Bounds on ground-state correlations in the t–J–V model on the simple cubic lattice at n = 4/5

Spin-½ electrons move on an infinite three-dimensional lattice, and the operators c are projected so that no site is doubly occupied. The bond vectors, in the lattice basis, are (1,0,0), (0,1,0), (0,0,1). Each site has six bonds.

  H = Σ_bonds [−t T_ij + V n_i n_j + J(S_i·S_j − (1/4) n_i n_j)],

with T_ij = Σ_σ (c†_iσ c_jσ + h.c.), n_i = n_i↑ + n_i↓ and S_i the spin at i. Here t = 1, V = 3 and J = 0.2. There are n = 4/5 electrons per site, and e is the ground-state energy per site. What can be proved about ⟨S(000)·S(001)⟩ and ⟨T(000,001)⟩ and about other local means, in any ground state averaged over the translations and point symmetries of H? Sites are named by position, so 100 is the site at (1,0,0).

Bounds and proved ranges are rounded outwards (lower ends down, upper ends up), and a tiny safety margin can shift even round values. Percentages and ratios come from the printed numbers.

Averaging also over spin rotations changes none of the means bounded here. The state's expectation values (moments) have the given density, and obey four more kinds of constraint. Minimizing and maximizing a mean over all symmetric moments that do so is a semidefinite program, whose dual certifies the range.

Positivity: ⟨O†O⟩ ≥ 0 for every O on one bond, and for all linear combinations of the following. Operators are taken from windows: those of radius 0 to 2, counted in bonds, around the sites 000 001 010 hold 3, 16 and 47 sites. The largest supplies c_i. That of radius 1 supplies S_i; n_i; c†_i c_j; c_i c_j; ñ_i c_j; S_i c_j; S_i S_j. Here a pair i, j is a bond; ñ_i = n_i − 2/3. Adjoints and all spin components are included. Positivity is also imposed for all O on the sites 000 001 010 011 100. These involve 680 moments and give e ≥ 4.484.

Energy: a ground state lies below every trial state. Uncorrelated sites, filled at random, have energy 5.664. A Fermi sea with one fixed spin direction on each site (a net spin of 0.40 per site) gives e ≤ 4.955. Separate rods holding 2/3 of the bonds, in matrix-product states of bond dimension 120, give e ≤ 4.932. So the moments' energy is held below 4.932.

Stationarity: ⟨[H, O]⟩ = 0 for every number-conserving O. A search among O of low degree gave no independent equations with no new moments.

Stability: the state is a ground state of H − μN for some chemical potential μ, so ⟨O†[H − μN, O]⟩ ≥ 0. This is imposed for linear combinations of one-site operators from the window of radius 1. Since μ is unknown, they have to conserve N. For Hermitian O it is the sum rule ⟨[O, [H, O]]⟩ ≥ 0:
  O = n(000) gives 6⟨T(000,001)⟩ ≥ 0;
  O = Sᶻ(000) gives 1.5⟨T(000,001)⟩ − 0.8⟨S(000)·S(001)⟩ ≥ 0.

The table has the proved ranges as constraints are added, and then as some are weakened again.
constraints | ⟨S(000)·S(001)⟩ | ⟨T(000,001)⟩ | seconds
single bonds and energy | −0.507 to 0.163 | 0.035 to 0.401 | <0.1
positivity and energy | −0.236 to 0.159 | 0.079 to 0.289 | 8
+ stationarity | −0.236 to 0.159 | 0.079 to 0.289 | 9
+ stability | −0.236 to 0.159 | 0.079 to 0.289 | 9
all four, with the mean-field ceiling 4.955 | −0.237 to 0.159 | 0.072 to 0.289 | 9
no energy ceiling | −0.262 to 0.188 | −0.001 to 0.289 | 7
no energy ceiling and no stability | −0.262 to 0.201 | −0.289 to 0.289 | 7
For ⟨S(000)·S(001)⟩, stationarity leaves the range as it is. With no ceiling it is 1.1 times as wide. For ⟨T(000,001)⟩, stationarity leaves the range as it is. With no ceiling it is 1.4 times as wide, and there stability cuts 50% of the range.

With all constraints, the proved ranges are these, beside uncertified values.
mean | bonds apart | proved range | best trial state | mean field
⟨T(000,001)⟩ | 1 | 0.079 to 0.289 | 0.172 | 0.229
⟨T(000,011)⟩ | 2 | −0.236 to 0.186 | −0.011 | −0.105
⟨T(000,200)⟩ | 2 | −0.379 to 0.364 | −0.002 | −0.031
⟨S(000)·S(001)⟩ | 1 | −0.236 to 0.159 | −0.062 | 0.157
⟨S(000)·S(011)⟩ | 2 | −0.197 to 0.193 | −0.004 | 0.159
⟨S(000)·S(200)⟩ | 2 | −0.582 to 0.250 | −0.004 | 0.160
⟨n(000) n(001)⟩ | 1 | 0.599 to 0.655 | 0.620 | 0.627
⟨n(000) n(200)⟩ | 2 | 0.506 to 0.790 | 0.639 | 0.640
⟨n(000) n(011)⟩ | 2 | 0.599 to 0.776 | 0.637 | 0.637

The sign of the spin correlation is left open for ⟨S(000)·S(001)⟩, ⟨S(000)·S(011)⟩ and ⟨S(000)·S(200)⟩. The ranges exclude none of the mean-field values. The energy itself is known to 61% of the 0.732 gained over the uncorrelated sites: 4.484 ≤ e ≤ 4.932.